Is there a gap in a qutrit chain with the moves 01 ↔ 20 and 11 ↔ 21?

Each site of an infinite chain has the states |0⟩, |1⟩, |2⟩, and H = Σhᵢ, where hᵢ acts on 2 consecutive sites as 3P₁ + P₂ + (1/2)P₃, with orthogonal projectors on
P₁: 2|01⟩ − |20⟩
P₂: |11⟩ − 2|21⟩
P₃: the span of |02⟩, |10⟩, |12⟩
Bound Δ, the infimum of the positive spectrum over all finite defects and domain walls between zero-energy states.

All bounds are rounded outwards (lower ones down, upper ones up). The percentage width comes from the printed bounds, as does the percentage after “at least”, which is rounded down.

The moves conserve the count N(1) + N(2). Up to period 3, the repeating patterns on which no term acts are 0 and 2.

Upper bounds. H maps a finite defect in such patterns only to other shapes and positions of it, and any positive level among these is at least Δ. A search of hundreds of defects for low levels gave these examples:
- …000 10 222… and …000 200 222… form a closed class, which stays in place. On it 5H = [[17,−6], [−6,8]]. Here the lowest level is 1.
- …000 1 222… and …000 20 222… form a closed class, which stays in place. On it 10H = [[29,−12], [−12,16]]. Here the lowest level is (45 − √745)/20 ≤ 0.8853.
- …000 222… cannot move. On it H = 1/2.
- …222 000… reaches more than 1000 shapes. Keeping 3, 10, 40, 200, 1000 of them, always adding the narrowest neighbour (widths up to 3, 5, 7, 9, 11), and minimizing ⟨H²⟩/⟨H⟩, which ignores zero modes, gives Δ ≤ 0.299, 0.1131, 0.10704, 0.106922, 0.106921.

On 3 sites, h₁+h₂ splits the strings on which it acts into connected classes:
001 020: [[24,−12], [−12,11]]/10, characteristic polynomial 10x² − 35x + 12, eigenvalues (35 − √745)/20, (35 + √745)/20
002 (and 3 more with this spectrum): 1/2
010 200: [[29,−12], [−12,6]]/10, characteristic polynomial 10x² − 35x + 3, eigenvalues (35 − √1105)/20, (35 + √1105)/20
011 021 201 220: [[26,−4,−12,0], [−4,13,0,0], [−12,0,30,−12], [0,0,−12,6]]/10, characteristic polynomial 250x⁴ − 1875x³ + 4045x² − 2565x + 9, eigenvalues 0.00353, 1.16, 2.06, 4.28
012 202 (and 1 more with this spectrum): [[29,−12], [−12,11]]/10, eigenvalues 1/2, 7/2
102: 1
110 210 (and 1 more with this spectrum): [[7,−4], [−4,13]]/10, eigenvalues 1/2, 3/2
111 121 211 221: [[4,−4,−4,0], [−4,13,0,0], [−4,0,10,−4], [0,0,−4,8]]/10, characteristic polynomial 250x⁴ − 875x³ + 975x² − 350x + 16, eigenvalues 0.0532, 0.596, 1.31, 1.54

Lower bounds. Let εₘ be the least nonzero level of m consecutive terms with open ends. Terms more than 1 apart commute, so their products are ≥ 0, and ‖h‖ ≤ 3. Squaring the block and adding its translates, as Knabe did, then gives Δ ≥ (mεₘ − 3)/(m − 1), which no length below makes positive. More flexibly, a semidefinite program makes Σᵢⱼhᵢhⱼ/(m − |i − j|) − γΣhᵢ/m + Y⊗1 − 1⊗Y ≥ 0 on the block, where Y acts on the excited states of m − 1 terms, within each class of strings that they connect. Over all translates Y cancels and only distant products are missing, so H² ≥ γH and Δ ≥ γ.
m | largest matrix | εₘ ≥ | in the class of | unknowns in Y | γ | seconds
2 | 4 | 0.00352 | 011 | 5 | fails (≈ −0.28) | 0.03
3 | 8 | 0.00511 | 0111 | 43 | 0.0914 | 0.1
4 | 16 | 0.00564 | 01111 | 195 | 0.1044 | 0.3
5 | 32 | 0.00579 | 011111 | 901 | 0.10654 | 1
6 | 64 | 0.00582 | 0111111 | 4269 | 0.106864 | 24
7 | 128 | 0.00583 | 01111111 | – | not run | 0.8
8 | 256 | 0.00583 | 011111111 | – | not run | 3

What mattered at m = 5. Each version of that inequality is limited by a worst block state (uncertified), whose products at distance 0, 1, … add up to about the best γ, in units of its energy. With Y = 0 it has 1, 4, 14, 50, 31% of its energy on successive terms, whereas Y forces equal shares.
version | % of its energy in the leading parts of h | products by distance | γ
Y = 0 | P₃: 39, P₂: 38, P₁: 23 | 1.255, −1.553, 0.042, 0.008, 0.001 | none
no products beyond distance 1 | P₃: 72, P₁: 26, P₂: 2 | 1.1581, −1.1305 | 0.0275
full | P₃: 79, P₁: 19, P₂: 2 | 0.990, −0.940, 0.047, 0.009, 0.002 | 0.10654

So 0.106864 ≤ Δ ≤ 0.106921, a width of 0.053% of the upper bound. The level ε₈ ≤ 0.00584, with ≈0, ≈0, <1, 1, 3, 14, 54, 28% of its energy on successive terms, lies at least 94% below Δ: the ends put it inside the bulk gap.